How coarsely a T2′ certificate can be rounded

Example 1: ScP⁺ at 5.25 Å (doublet), in 6-31G

ScP⁺, with its nuclei 5.25 Å apart along z. We keep 7 electrons in 26 localized ROHF/6-31G orbitals of the doublet, and freeze 28 core electrons. Filled in Hartree–Fock: 1 = dxz(Sc), 2 = s(P), 3 = pz(P). Half filled: 4 = py(P). Empty: 5 = s(Sc), 6 = d(Sc), 7 = dxy(Sc), 8 = dyz(Sc), 9 = d′(Sc), 10 = px(P). Outer (empty, and beyond the valence shells): 11–22 = s, px, py, pz, px′, py′, pz′, dxy, dyz, dz², dxz, dx²−y² on Sc; 23–26 = s, px, py, pz on P.

H is the Hamiltonian in these orbitals, defined by its integrals rounded to doubles, and E₀ is its lowest doublet energy, in this finite basis and not the continuum. Energies are in millihartree, measured from the Hartree–Fock energy, rounded to −1099.96319 hartree. Hartree–Fock means the solution that our iterations reach, which need not be the lowest. Bounds are proved, rounding errors included, and other numbers are only computed. The bounds are rounded outwards, and the windows between them come from the printed numbers. A solve can stop short of its optimum, usually by under 0.1 millihartree, so two solves of the same program can differ slightly.

A lower bound L comes from a semidefinite program that writes H − L as a sum of squares, plus terms that vanish at this electron number and spin. The P, Q and G conditions supply the squares O†O in which O is a sum of terms a_p a_q (P), of terms a†_p a†_q (Q), or of terms a†_p a_q and a constant (G). The T2′ condition supplies (C + u)†(C + u) + (C + v)(C + v)†, whose three-body parts cancel. Here C is a sum of cubic terms a†_p a_q a_r, and u and v are sums of single annihilators. We take the state with S_z = S, and use the terms of T2′ that change S_z by ½. The dual program minimizes the energy over one- and two-electron density matrices that give the vanishing terms a zero mean and no allowed square a negative one. No real state need have these relaxed density matrices.

An upper bound comes from a trial state, for which we try two or more choices of orbitals and starting point, suggested by a rough solve with T2′, and keep the most promising. Apart from the bound, we compute the state's second-order perturbation correction, from a random sample of its terms if there are too many to sum.

A selected-CI trial state of about 20,000 determinants in natural orbitals gives E₀ ≤ −214.37, and second-order perturbation theory would lower its energy by less than 0.01. P, Q and G give E₀ ≥ −225.19, so the window between the bounds is 10.82 wide.

With T2′, E₀ ≥ −215.88, a window of 1.51. We write each block of that certificate as orthogonal squares. Its Q, G and cubic terms then have about 620,000 nonzero coefficients, in √hartree. That number can depend on how many T2′ squares our solver starts with. We would like fewer and shorter coefficients. The few constants and single annihilators stay as they are, once the other terms are normal-ordered with respect to Hartree–Fock.

Any coefficients prove some bound. Subtract the Q, G and T2′ squares and the vanishing terms from H, choosing the latter so that no one-electron part is left. What remains is a constant c plus a sum over pairs of electrons of one two-electron operator K, which in an exact certificate would be the Gram matrix of the P squares. Each pair contributes at least K's lowest eigenvalue λ for its spin. With 4 electrons of spin up and 3 of spin down, there are 4·3/2 = 6 pairs ↑↑, 4·3 = 12 pairs ↑↓ and 3·2/2 = 3 ↓↓. So E₀ ≥ c + 6 λ(↑↑) + 12 λ(↑↓) + 3 λ(↓↓). In the tables we round c and each λ down, and work out that bound from them.

First we round each coefficient to a multiple of 2⁻ᵇ. That perturbs K, and does most harm where K was nearly zero. Its eigenvalues under 1 millihartree number m = 170 of 325 for ↑↑ pairs, 336 of 676 for ↑↓ pairs and 158 of 325 for ↓↓ pairs. If the perturbation's elements in that subspace were independent, with the root mean square s, Wigner's semicircle law would put λ at −2s√m.
b | nonzero coefficients | s (↑↑, ↑↓, ↓↓) | −2s√m | c | λ(↑↑) | λ(↑↓) | λ(↓↓) | E₀ ≥
22 | 99% | 3.1×10⁻⁵, 3.1×10⁻⁵, 3.0×10⁻⁵ | −8.1×10⁻⁴, −0.0011, −7.5×10⁻⁴ | −215.879 | −0.0008 | −0.0014 | −0.0008 | −215.91
20 | 97% | 1.2×10⁻⁴, 1.2×10⁻⁴, 1.2×10⁻⁴ | −0.0031, −0.0044, −0.0030 | −215.880 | −0.0033 | −0.0052 | −0.0030 | −215.98
18 | 91% | 4.9×10⁻⁴, 4.8×10⁻⁴, 4.7×10⁻⁴ | −0.013, −0.018, −0.012 | −215.882 | −0.0130 | −0.0203 | −0.0129 | −216.25
14 | 62% | 0.0076, 0.0074, 0.0073 | −0.20, −0.27, −0.18 | −215.918 | −0.220 | −0.315 | −0.192 | −221.60
10 | 20% | 0.11, 0.096, 0.10 | −2.9, −3.5, −2.5 | −216.140 | −3.34 | −4.68 | −2.96 | −301.22
8 | 7.4% | 0.43, 0.33, 0.39 | −11, −12, −9.8 | −229.694 | −18.2 | −18.9 | −15.4 | −611.90
6 | 1.8% | 1.2, 0.92, 1.1 | −31, −34, −28 | −148.168 | −39.2 | −56.6 | −32.4 | −1159.77

Next we instead drop the coefficients below a threshold, and keep the others exact.
threshold | nonzero coefficients | c | λ(↑↑) | λ(↑↓) | λ(↓↓) | E₀ ≥
1×10⁻⁵ | 77% | −215.878 | −0.0265 | −0.0415 | −0.0259 | −216.62
3×10⁻⁵ | 62% | −215.876 | −0.0840 | −0.189 | −0.0927 | −218.93
1×10⁻⁴ | 44% | −215.807 | −0.457 | −0.775 | −0.357 | −228.92
3×10⁻⁴ | 27% | −215.186 | −2.03 | −2.72 | −1.58 | −264.75
0.003 | 5.0% | −153.668 | −25.7 | −30.2 | −20.8 | −732.67

Last, we round only the cubic terms, hold them fixed, and solve again for P, Q and G in full precision, so that those can absorb the error. To leave them more room, we may first multiply the sum of the T2′ squares by a factor θ. Without rounding, that would lose at most (1 − θ) times the 9.31 that T2′ gains. And the loss can't be less than the rounded squares' mean at the optimal relaxed density matrices, where the exact squares vanish. Our relaxed density matrices aren't fully converged, which can shift the means below by several tenths either way.
b | θ | nonzero cubic coefficients | mean of the rounded squares | E₀ ≥ | loss
13 | 1 | 310,000 | 0.27 | −218.40 | 2.52
13 | 0.99 | 310,000 | 0.27 | −216.25 | 0.37
13 | 0.98 | 310,000 | 0.27 | −216.24 | 0.36
12 | 1 | 250,000 | 0.36 | −221.42 | 5.54
12 | 0.99 | 250,000 | 0.36 | −216.82 | 0.94
12 | 0.95 | 240,000 | 0.35 | −216.67 | 0.79
11 | 1 | 180,000 | 0.62 | −228.36 | 12.48
11 | 0.99 | 180,000 | 0.61 | −219.38 | 3.50
11 | 0.95 | 180,000 | 0.60 | −217.51 | 1.63

Example 2: CrF at 3.75 Å (sextet), in 6-31G

The definitions and methods carry over from above, with every symbol now referring to this example.

CrF, with its nuclei 3.75 Å apart along z. We keep 13 electrons in 26 localized ROHF/6-31G orbitals of the sextet, and freeze 20 core electrons. Filled in Hartree–Fock: 1 = s(F), 2 = px(F), 3 = py(F), 4 = pz(F). Half filled: 5 = dyz(Cr), 6 = dxz(Cr), 7 = dxy(Cr), 8 = dx²−y²(Cr), 9 = s(Cr). Empty: 10 = dz²(Cr). Outer (empty, and beyond the valence shells): 11–22 = s, px, py, pz, px′, py′, pz′, dxy, dyz, dz², dxz, dx²−y² on Cr; 23–26 = s, px, py, pz on F.

H is the Hamiltonian in these orbitals, defined by its integrals rounded to doubles, and E₀ is its lowest sextet energy, in this finite basis and not the continuum. Energies are in millihartree, measured from the Hartree–Fock energy, rounded to −1142.49591 hartree.

A selected-CI trial state of about 500,000 determinants in localized orbitals gives E₀ ≤ −196.1, and second-order perturbation theory would lower its energy by 0.13. P, Q and G give E₀ ≥ −256.5, so the window between the bounds is 60.4 wide.

With T2′, E₀ ≥ −220.0, a window of 23.9. We write each block of that certificate as orthogonal squares. Its Q, G and cubic terms then have about 930,000 nonzero coefficients, in √hartree.

With 9 electrons of spin up and 4 of spin down, there are 9·8/2 = 36 pairs ↑↑, 9·4 = 36 pairs ↑↓ and 4·3/2 = 6 ↓↓. So E₀ ≥ c + 36 λ(↑↑) + 36 λ(↑↓) + 6 λ(↓↓).

First we round each coefficient to a multiple of 2⁻ᵇ. That perturbs K, and does most harm where K was nearly zero. Its eigenvalues under 1 millihartree number m = 285 of 325 for ↑↑ pairs, 540 of 676 for ↑↓ pairs and 165 of 325 for ↓↓ pairs.
b | nonzero coefficients | s (↑↑, ↑↓, ↓↓) | −2s√m | c | λ(↑↑) | λ(↑↓) | λ(↓↓) | E₀ ≥
24 | 100% | 1.1×10⁻⁵, 1.2×10⁻⁵, 1.3×10⁻⁵ | −3.7×10⁻⁴, −5.6×10⁻⁴, −3.3×10⁻⁴ | −220.00 | −0.0005 | −0.0007 | −0.0004 | −220.1
22 | 98% | 4.5×10⁻⁵, 4.6×10⁻⁵, 5.2×10⁻⁵ | −0.0015, −0.0021, −0.0013 | −220.00 | −0.0018 | −0.0027 | −0.0015 | −220.2
20 | 95% | 1.8×10⁻⁴, 1.8×10⁻⁴, 2.1×10⁻⁴ | −0.0061, −0.0084, −0.0054 | −219.99 | −0.0066 | −0.0100 | −0.0062 | −220.7
16 | 76% | 0.0028, 0.0029, 0.0033 | −0.095, −0.13, −0.085 | −219.94 | −0.109 | −0.165 | −0.0939 | −230.4
14 | 57% | 0.011, 0.011, 0.013 | −0.37, −0.51, −0.33 | −219.95 | −0.425 | −0.602 | −0.366 | −259.2
10 | 19% | 0.13, 0.13, 0.16 | −4.4, −6.0, −4.1 | −228.20 | −5.31 | −8.15 | −5.59 | −746.3
6 | 2.1% | 1.4, 1.1, 1.6 | −47, −51, −41 | −260.11 | −60.4 | −83.5 | −50.6 | −5744.2

Next we instead drop the coefficients below a threshold, and keep the others exact.
threshold | nonzero coefficients | c | λ(↑↑) | λ(↑↓) | λ(↓↓) | E₀ ≥
3×10⁻⁶ | 85% | −220.00 | −0.0138 | −0.0212 | −0.0118 | −221.4
1×10⁻⁵ | 72% | −219.99 | −0.0521 | −0.0837 | −0.0505 | −225.2
1×10⁻⁴ | 40% | −219.91 | −0.922 | −1.28 | −0.718 | −303.5
3×10⁻⁴ | 25% | −218.85 | −2.53 | −3.34 | −2.16 | −443.2
0.003 | 5.3% | −136.92 | −21.1 | −38.4 | −20.9 | −2404.4

Last, we round only the cubic terms, hold them fixed, and solve again for P, Q and G in full precision, so that those can absorb the error. To leave them more room, we may first multiply the sum of the T2′ squares by a factor θ. Without rounding, that would lose at most (1 − θ) times the 36.5 that T2′ gains. Our relaxed density matrices aren't fully converged, which can shift the means below by several tenths either way.
b | θ | nonzero cubic coefficients | mean of the rounded squares | E₀ ≥ | loss
11 | 1 | 240,000 | 0.37 | −228.6 | 8.6
11 | 0.99 | 240,000 | 0.38 | −225.3 | 5.3
11 | 0.9 | 230,000 | 0.39 | −225.0 | 5.0
9 | 1 | 110,000 | 4.4 | −262.5 | 42.5
9 | 0.95 | 110,000 | 4.4 | −239.0 | 19.0
9 | 0.5 | 84,000 | 3.5 | −242.8 | 22.8
8 | 1 | 63,000 | 10.7 | −330.4 | 110.4
8 | 0.97 | 63,000 | 10.5 | −273.2 | 53.2
8 | 0.9 | 61,000 | 10.2 | −255.3 | 35.3

Example 3: HC≡C···H···CH=CH₂ with H1 1.75 Å from C2 and 1.12 Å from C5 (doublet), in the valence orbitals of 6-31G

The definitions and methods carry over from above, with every symbol now referring to this example.

The reacting complex HC≡C···H···CH=CH₂, with H1 1.75 Å from C2 and 1.12 Å from C5, in a straight line. Its nuclei are fixed at these points, in Å:
H1 0.348 0.252 0
C2 0.094 −1.479 0
C3 −0.079 −2.661 0
H4 −0.231 −3.699 0
C5 0.511 1.36 0
C6 −0.492 2.212 0
H7 1.538 1.687 0
H8 −0.336 3.279 0
H9 −1.519 1.886 0
We keep 21 electrons in 21 localized ROHF/6-31G valence orbitals of the doublet, freeze 8 core electrons and leave out everything beyond the span of the intrinsic atomic orbitals (built on a minimal ANO-RCC basis). Filled in Hartree–Fock: 1 = σ(H1–C5), 2 = σ(C2–C3), 3 = π(C2–C3), 4 = πz(C2–C3), 5 = σ(C3–H4), 6 = σ(C5–C6), 7 = πz(C5–C6), 8 = σ(C5–H7), 9 = σ(C6–H8), 10 = σ(C6–H9). Half filled: 11 = sp(C2). Empty: 12 = σ*(H1–C5), 13 = σ*(C2–C3), 14 = π*(C2–C3), 15 = πz*(C2–C3), 16 = σ*(C3–H4), 17 = σ*(C5–C6), 18 = πz*(C5–C6), 19 = σ*(C5–H7), 20 = σ*(C6–H8), 21 = σ*(C6–H9).

H is the Hamiltonian in these orbitals, defined by its integrals rounded to doubles, and E₀ is its lowest doublet energy, in this finite basis and not the continuum. Energies are in millihartree, measured from the Hartree–Fock energy, rounded to −154.09655 hartree.

A selected-CI trial state of about 1 million determinants in localized orbitals gives E₀ ≤ −289.4, and second-order perturbation theory would lower its energy by 0.38. P, Q and G give E₀ ≥ −371.2, so the window between the bounds is 81.8 wide.

With T2′, E₀ ≥ −292.3, a window of 2.9. We write each block of that certificate as orthogonal squares. Its Q, G and cubic terms then have about 370,000 nonzero coefficients, in √hartree.

With 11 electrons of spin up and 10 of spin down, there are 11·10/2 = 55 pairs ↑↑, 11·10 = 110 pairs ↑↓ and 10·9/2 = 45 ↓↓. So E₀ ≥ c + 55 λ(↑↑) + 110 λ(↑↓) + 45 λ(↓↓).

First we round each coefficient to a multiple of 2⁻ᵇ. That perturbs K, and does most harm where K was nearly zero. Its eigenvalues under 1 millihartree number m = 210 of 210 for ↑↑ pairs, 435 of 441 for ↑↓ pairs and 210 of 210 for ↓↓ pairs.
b | nonzero coefficients | s (↑↑, ↑↓, ↓↓) | −2s√m | c | λ(↑↑) | λ(↑↓) | λ(↓↓) | E₀ ≥
23 | 100% | 3.6×10⁻⁵, 3.5×10⁻⁵, 3.5×10⁻⁵ | −0.0010, −0.0015, −0.0010 | −292.29 | −0.0013 | −0.0017 | −0.0012 | −292.7
21 | 99% | 1.4×10⁻⁴, 1.4×10⁻⁴, 1.4×10⁻⁴ | −0.0041, −0.0058, −0.0041 | −292.29 | −0.0046 | −0.0069 | −0.0046 | −293.6
17 | 88% | 0.0023, 0.0022, 0.0022 | −0.067, −0.092, −0.064 | −292.28 | −0.0747 | −0.108 | −0.0720 | −311.6
13 | 51% | 0.034, 0.033, 0.034 | −0.99, −1.4, −0.99 | −292.63 | −1.14 | −1.67 | −1.15 | −590.8
11 | 30% | 0.12, 0.11, 0.12 | −3.5, −4.6, −3.5 | −291.95 | −3.92 | −5.95 | −3.87 | −1336.2
9 | 15% | 0.37, 0.35, 0.37 | −11, −15, −11 | −307.11 | −12.9 | −19.6 | −14.0 | −3802.7
5 | 1.0% | 3.3, 3.0, 3.2 | −96, −130, −93 | −286.61 | −80.3 | −139 | −78.8 | −23539.2

Next we instead drop the coefficients below a threshold, and keep the others exact.
threshold | nonzero coefficients | c | λ(↑↑) | λ(↑↓) | λ(↓↓) | E₀ ≥
1×10⁻⁶ | 95% | −292.29 | −0.0036 | −0.0052 | −0.0035 | −293.3
1×10⁻⁵ | 79% | −292.29 | −0.0779 | −0.126 | −0.0766 | −313.9
3×10⁻⁴ | 27% | −291.88 | −3.91 | −5.83 | −3.84 | −1321.1
0.001 | 15% | −286.81 | −10.9 | −16.0 | −10.4 | −3114.4
0.003 | 6.8% | −277.86 | −32.5 | −48.0 | −28.3 | −8618.9

Last, we round only the cubic terms, hold them fixed, and solve again for P, Q and G in full precision, so that those can absorb the error. To leave them more room, we may first multiply the sum of the T2′ squares by a factor θ. Without rounding, that would lose at most (1 − θ) times the 78.9 that T2′ gains. Our relaxed density matrices aren't fully converged, which can shift the means below by several tenths either way.
b | θ | nonzero cubic coefficients | mean of the rounded squares | E₀ ≥ | loss
12 | 1 | 140,000 | 0.33 | −415.5 | 123.2
12 | 0.95 | 140,000 | 0.32 | −301.4 | 9.1
12 | 0.9 | 140,000 | 0.31 | −303.2 | 10.9
10 | 1 | 76,000 | 2.1 | −662.9 | 370.6
10 | 0.99 | 76,000 | 2.1 | −585.9 | 293.6
10 | 0.9 | 74,000 | 2.0 | −321.6 | 29.3
8 | 1 | 33,000 | 14.9 | −1397.5 | 1105.2
8 | 0.9 | 32,000 | 14.5 | −621.6 | 329.3
8 | 0.7 | 29,000 | 13.2 | −374.3 | 82.0